A one-dimensional cluster A₂B₂ with contact forces

The real line holds two bosons A of mass 2 and two bosons B of mass 5. H = Σpᵢ²/2mᵢ + Σgᵢⱼδ(xᵢ − xⱼ) over six pairs (ħ = 1), where g(AA) = −3, g(AB) = −2 and g(BB) = −1. Is A₂B₂ stable, and where is the bottom E of its spectrum?

Decimal bounds, including those on the margin of stability, are rounded outwards (lower ones down, upper ones up). Percentages come from the printed bounds.

A pair of reduced mass μ has the cusp exp(−κ|x|), with κ = −μg: κ(AA) = 3 × 1 = 3, κ(AB) = 2 × 10/7 = 20/7 and κ(BB) = 1 × 5/2 = 5/2. So A₂ is bound at −½ × 3 × 3 = −9/2, AB is bound at −½ × 20/7 × 2 = −20/7 and B₂ is bound at −½ × 5/2 × 1 = −5/4.

Hall–Post: the internal kinetic energy is the sum of the pairs' relative ones with weights (mᵢ + mⱼ)/14, and each weight divides that pair's energy. That gives E ≥ −(9/2)/(2/7) − 4 × (20/7)/(1/2) − (5/4)/(5/7) = −565/14 ≥ −40.3572.

Barta: E is at least the least Hψ/ψ of any positive ψ. The product ψ of the six cusps cancels every δ, and decays in each gap at the rate a = Σκ of the pairs spanning it. With vᵢ = −∂ᵢ ln ψ/mᵢ, the four orderings up to reflection have
ordering | a | v | Hψ/ψ = −Σ½mv² | probability, rounded to sum to 1
AABB | 61/7, 80/7, 115/14 | −61/14, −19/14, 9/14, 23/14 | −3721/196 − 361/196 − 405/392 − 2645/392 = −801/28 | 0.3290
ABAB | 61/7, 157/14, 115/14 | −61/14, −1/2, 3/2, 23/14 | −3721/196 − 5/8 − 9/4 − 2645/392 = −801/28 | 0.3352
ABBA | 61/7, 157/14, 61/7 | −61/14, −1/2, 1/2, 61/14 | −3721/196 − 5/8 − 5/8 − 3721/196 = −7687/196 | 0.1580
BAAB | 115/14, 157/14, 115/14 | −23/14, −3/2, 3/2, 23/14 | −2645/392 − 9/4 − 9/4 − 2645/392 = −3527/196 | 0.1778
The least value, in ABBA, proves E ≥ −7687/196 ≥ −39.2194. The probabilities go as 1/Πa, halved for ABBA and BAAB with no separate mirror image, and averaging with their unrounded values gives E ≤ −28.3968.

The v need not be a gradient. Squaring ∂ᵢ + mᵢvᵢ proves E ≥ −max Σ½mv² whenever the separation speeds of two neighbours, before and after their exchange, add up to at least −2g: 6 for AA, 4 for AB and 2 for BB. The optimum rounds to this, with v reversed and negated in mirror images.
ordering | v | Σ½mv²
AABB | −4.39, −1.39, 0.65, 1.65 | 29.0667
ABAB | −4.08, −0.79, 1.17, 1.94 | 28.98455
ABBA | −3.73, −0.5, 0.5, 3.73 | 29.0758
BAAB | −2.21, −1.5, 1.5, 2.21 | 28.9205
In AABB, for instance, AA has 2 × 3 = 6, AB has 2.04 + 1.96 = 4 with ABAB and BB has 2 × 1 = 2. Hence E ≥ −29.0758.

For an upper bound, let the rate in a gap depend freely on the two groups that it separates: a = 8.3 for A–AB₂, 9.2 for B–A₂B, 11.4 for A₂–B₂ and 11.7 for AB–AB.
ordering | probability | v | Σ½mv² | contacts Σga
AABB | 0.3385 | −4.15, −1.55, 0.44, 1.84 | 28.57 | −24.9 − 22.8 − 9.2 = −56.9
ABAB | 0.3299 | −4.15, −0.68, 1.25, 1.84 | 28.41 | −16.6 − 23.4 − 18.4 = −58.4
ABBA | 0.1828 | −4.15, −0.68, 0.68, 4.15 | 36.76 | −16.6 − 11.7 − 16.6 = −44.9
BAAB | 0.1488 | −1.84, −1.25, 1.25, 1.84 | 20.05 | −18.4 − 35.1 − 18.4 = −71.9
The unrounded entries give E ≤ −28.6869, and sums of 3, 8 and 24 such functions, with identical particles told apart and then symmetrized, give −28.7483, −28.8020 and −28.8156 (0.87 s).

Against E ≤ −28.8156, relative gaps are 40% for Hall–Post, 36% for Barta and 0.72% for the unrounded v, whose bound is −29.0243 (7 ms). Uncertified, the optimum's multipliers (and the trial state) give probability 0.342 (0.338) to AABB, 0.326 (0.330) to ABAB and 0.213 (0.194) to ABBA, the trial state's three likeliest orderings, while ⟨δ⟩ is 4.68 (4.61) for AA, 4.88 (4.84) for AB and 4.94 (5.13) for BB.

The same bound on the fragments gives thresholds of at least −13.7209 for B + A₂B, at least −9.4060 for A + AB₂, −23/4 for A₂ + B₂ and −40/7 for AB + AB. So A₂B₂ is stable, by at least 15.0947, or about 52% of |E|.